The Lipkin–Meshkov–Glick model with 50 fermions: bounds from sums of squares

50 fermions occupy two 50-fold levels a distance 100 apart, in the multiplet of largest quasi-spin. They have the pair-scattering term −(S₊² + S₋²)/2, an exchange term −0.5 (S_x² + S_y²) and a one-body mixing −2.5 S_x. On the 51 states of S = 25, with [S_x, S_y] = iS_z,
H = −1.5 S_x² + 0.5 S_y² − 2.5 S_x + 100 S_z.
Bound the lowest eigenvalue E.

Bounds are rounded outwards (lower ones down, upper ones up). Gaps and percentages come from the printed numbers, unless stated otherwise.

A coherent state along the unit vector n has ⟨S_x²⟩ = 612.5 n_x² + 12.5, so ⟨H⟩ = −918.75 n_x² + 306.25 n_y² − 62.5 n_x + 2500 n_z − 12.5. At n = (0.09, 0, −√0.9919), E ≤ −2515.42. At the unrounded minimum the curvatures of ⟨H⟩/S are 27.567 and 124.93, so harmonic fluctuations would lower its −2515.424 by (√124.93 − √27.567)²/4, to −2524.206 (uncertified). With m the projection on the unrounded best n, the states m = 24 and 23 lie 76.3 and 153 above m = 25, and |⟨25|H|23⟩| ≈ 34.8. Mixing m ≥ 23 gives E ≤ −2522.936, m ≥ 21 gives E ≤ −2524.004, m ≥ 17 gives E ≤ −2524.162 and m ≥ 9 gives E ≤ −2524.164.

Berezin–Lieb. H is an integral over coherent-state projectors, which resolve the identity, of a function found by S_x → 26 n_x and S_x² → 26·26.5 n_x² − 13. So E is at least that function's minimum on the sphere. The function is −1033.5 n_x² + 344.5 n_y² − 65 n_x + 2600 n_z + 13. Adding 1309.1 (n² − 1) and completing squares, E ≥ 13 − 1309.1 − 32.5²/275.6 − 1300²/1309.1 ≥ −2590.90.

Real squares. Adding 1.97 times the Casimir S_x² + S_y² + S_z² = 650 gives H + 1280.5 = 0.47 S_x² + 2.47 S_y² + 1.97 S_z² − 2.5 S_x + 100 S_z. Completing each square, E ≥ −1280.5 − 1.25²/0.47 − 50²/1.97 ≥ −2552.87. Equality would need the sharp values S_x ≈ 2.66, S_y = 0 and S_z ≈ −25.4, against ΔS_x ΔS_y ≥ |⟨S_z⟩|/2 ≈ 12.7.

Complex squares are positive too, and bring in the commutators:
A = 0.5 S_x − 1.1 iS_y − 1.05, A†A = 0.25 S_x² + 1.21 S_y² − 1.05 S_x + 0.55 S_z + 1.1025,
B = 2 S_z − 0.4 iS_y + 49.45, B†B = 0.16 S_y² + 4 S_z² − 0.8 S_x + 197.8 S_z + 2445.3025.
With 2 times the Casimir,
H + 1300 = 0.5 S_x² + 2.5 S_y² + 2 S_z² − 2.5 S_x + 100 S_z = A†A/0.5 + B†B/2 − 1.05²/0.5 − 49.45²/2.
So E ≥ −1300 − 1.05²/0.5 − 49.45²/2 ≥ −2524.86.

Diagonalization gives E ≤ −2524.16431, which is about 8.74 below the best coherent state's −2515.424. Gaps are shares of that 8.74. The ground state's unrounded moments give ⟨A†A/0.5⟩ ≈ 0.081 and ⟨B†B/2⟩ ≈ 0.61. The harmonic estimate is too low by 0.48%. The best sums of squares of polynomials of degree d in the spin give these bounds, beside the (uncertified) moments of their dual solutions. Each row has its own certificate, which isn't printed, so d = 1 can beat the rounded squares above.
d | operators | E ≥ | gap | ⟨S_x²⟩ | ⟨S_y²⟩ | ⟨S_z²⟩ | ⟨S_x⟩ | ⟨S_z⟩ | time
1 | 4 | −2524.85369 | 7.9% | 31.83 | 5.61 | 612.56 | 2.13 | −24.75 | 20 ms
2 | 9 | −2524.16435 | 0.00046% | 30.17 | 6.02 | 613.81 | 2.16 | −24.77 | 60 ms
exact | – | −2524.16432 | – | 30.17 | 6.02 | 613.81 | 2.16 | −24.77 | –

For other spins, with the linear terms multiplied by S/25, the energy, that scale and each method's gap are below. The row S = 25 uses the figures above, and the others unrounded ones.
S | E ≤ | scale | Berezin–Lieb | real squares | d = 1 | d = 2
6 | −148.93 | 1.79 | 905% | 383% | 33% | ≤0.01%
25/2 | −636.08 | 4.15 | 807% | 346% | 16% | ≤0.01%
25 | −2524.16 | 8.74 | 764% | 328% | 7.9% | 0.00046%
50 | −10055.00 | 18.0 | 742% | 320% | 4.0% | ≤0.01%
100 | −40135.26 | 36.5 | 731% | 315% | 2.0% | ≤0.01%